Barta bounds for the 1sσ level of NLi⁹⁺ at R = 0.8

An electron in ℝ³ has H = −½Δ − 7/r_A − 3/r_B in atomic units, with A and B fixed 0.8 apart. With ξ = (r_A+r_B)/0.8 and η = (r_B−r_A)/0.8, 1sσ is f(ξ)g(η), where f has no node and g has no node. We enclose its energy E without any integral.

Bounds are rounded outwards (lower ones down, upper ones up). Gaps come from the printed bounds.

The atomic ψ = exp(−7r_A) has Hψ/ψ = −49/2 − 3/r_B, which has no floor. With both cusps, exp(−7r_A − 3r_B) has Hψ/ψ = −29 − 21cos θ, where AB subtends θ at the electron, so −50 ≤ E ≤ −8.

For E = −(25/8)p², 2r_Ar_B(H−E) acts on fg as the sum of
X = −(ξ²−1)∂² − 2ξ∂ + p²(ξ²−1) − 8ξ and Y = −(1−η²)∂² + 2η∂ + p²(1−η²) − 3.2η.
X's lowest eigenvalue α and Y's lowest β grow with p and cancel at 1sσ, so α + β ≥ 0 at some p proves E ≥ −(25/8)p². By Barta's inequality they lie within the ranges of Xf/f and Yg/g for positive trial functions.

From below, take p = 3.025, t = (ξ−1)/(ξ+1) in [0,1), and f = (ξ+1)^(0.33) e^(−3.025ξ)h(t). Then Xf/f has the term (6.05×1.33 − 8)ξ ≥ 0.0465, and the rest is −2.3265 − 0.1089t − [t(1−t)²h″ + (1 − 13.44t + 0.34t²)h′]/h. Put h = exp(∫v dt) with v = 0.01. That makes the rest
−2.3365 + 0.0254t − 0.0032t² − 0.0001t³,
which runs from −2.3365 at t = 0 to −2.3144 at 1. Adding the ξ term's 0.0465, α ≥ −2.290.
Put g = exp(∫v dη) with v = 2.14 + 1.15η − 0.54η². Then Yg/g = 9.1506 − 3.2η − 9.1506η² − (1−η²)(5.7296 + 3.842η − 0.9887η² − 1.242η³ + 0.2916η⁴) + 2η(2.14 + 1.15η − 0.54η²)
= 3.4210 − 2.762η − 0.1323η² + 4.004η³ − 1.2803η⁴ − 1.242η⁵ + 0.2916η⁶,
whose turning and end values are 2.3000 at η = −1, 4.2451 at −0.45, 2.3143 at 0.71, 2.3288 at 0.89 and 2.3000 at 1. So β ≥ 2.300, α + β ≥ 0.01, and E ≥ −(25/8)(3.025)² ≥ −28.60. Here and below, coefficients are shown rounded, but each step and value uses the exact ones.

From above, take p = 3.005, and f = (ξ+1)^(0.331) e^(−3.005ξ)h(t). Then Xf/f has the term (6.01×1.331 − 8)ξ ≤ −0.00069, and the rest is −2.3203 − 0.1096t − [t(1−t)²h″ + (1 − 13.358t + 0.338t²)h′]/h. Put h = exp(∫v dt) with v = 0.008. That makes the rest
−2.3283 − 0.0028t − 0.0026t² − (6×10⁻⁵)t³,
which runs from −2.3283 at t = 0 to −2.3337 at 1. Adding the ξ term's −0.00069, α ≤ −2.329.
Put g = exp(∫v dη) with v = 2.546 + 0.305η − 0.092η². Then Yg/g = 9.0300 − 3.2η − 9.0300η² − (1−η²)(6.7871 + 1.3691η − 0.3754η² − 0.0561η³ + 0.0085η⁴) + 2η(2.546 + 0.305η − 0.092η²)
= 2.2429 + 0.5229η − 1.2575η² + 1.2412η³ − 0.3839η⁴ − 0.0561η⁵ + 0.0085η⁶,
whose turning and end values are −1.0980 at η = −1, 2.3201 at 0.43, 2.3179 at 0.69, 2.3193 at 0.91 and 2.3180 at 1. So β ≤ 2.321, α + β ≤ −0.008, and E ≤ −(25/8)(3.005)² ≤ −28.218.

At p = 3.025, α's floor −2.290 becomes −2.39 without the coefficient 0.01. At p = 3.025, β's floor 2.300 becomes −1.98 without the coefficient 2.14, 0.00 without the coefficient 1.15 and 1.22 without the coefficient −0.54. Without (ξ+1)^(0.33), Xf/f would fall like −1.95ξ and give no bound.

Tuning p and the polynomials in the two exponents, of the listed degrees in t and η, gives these bounds on E. It starts from a fit to the finite-difference results below. The slack is how far the floors lie under α and β at the true p.
degrees | lower | upper | gap/(−E) | slack under α, β | time
0, 0 | −94.7 | −13.1 | 289% | 0.1, 6 | 5 ms
0, 1 | −50.1 | −28.0 | 78% | 0.1, 2 | 30 ms
1, 2 | −29.7 | −28.2 | 5.3% | 0.0002, 0.3 | 70 ms
1, 3 | −28.48 | −28.26 | 0.78% | 0.0002, 0.04 | 90 ms
2, 4 | −28.305 | −28.270 | 0.12% | 1×10⁻⁶, 0.007 | 80 ms
3, 6 | −28.2767 | −28.2748 | 0.0067% | <10⁻⁶, 0.0002 | 0.1 s
4, 8 | −28.2766 | −28.2752 | 0.0050% | <10⁻⁶, 0.0002 | 0.3 s

Finite differences, uncertified, give E ≈ −28.2757 and α = −β ≈ −2.322. At degree 3, the best Yg/g touches its floor at −1.00 (weight 0.01), 0.69 (weight 0.58) and 1.00 (weight 0.41), the weights being the Lagrange multipliers of the search for the highest floor. As a distribution these have ⟨η⟩ = 0.80 and ⟨η²⟩ = 0.70, against the true 0.81 and 0.70.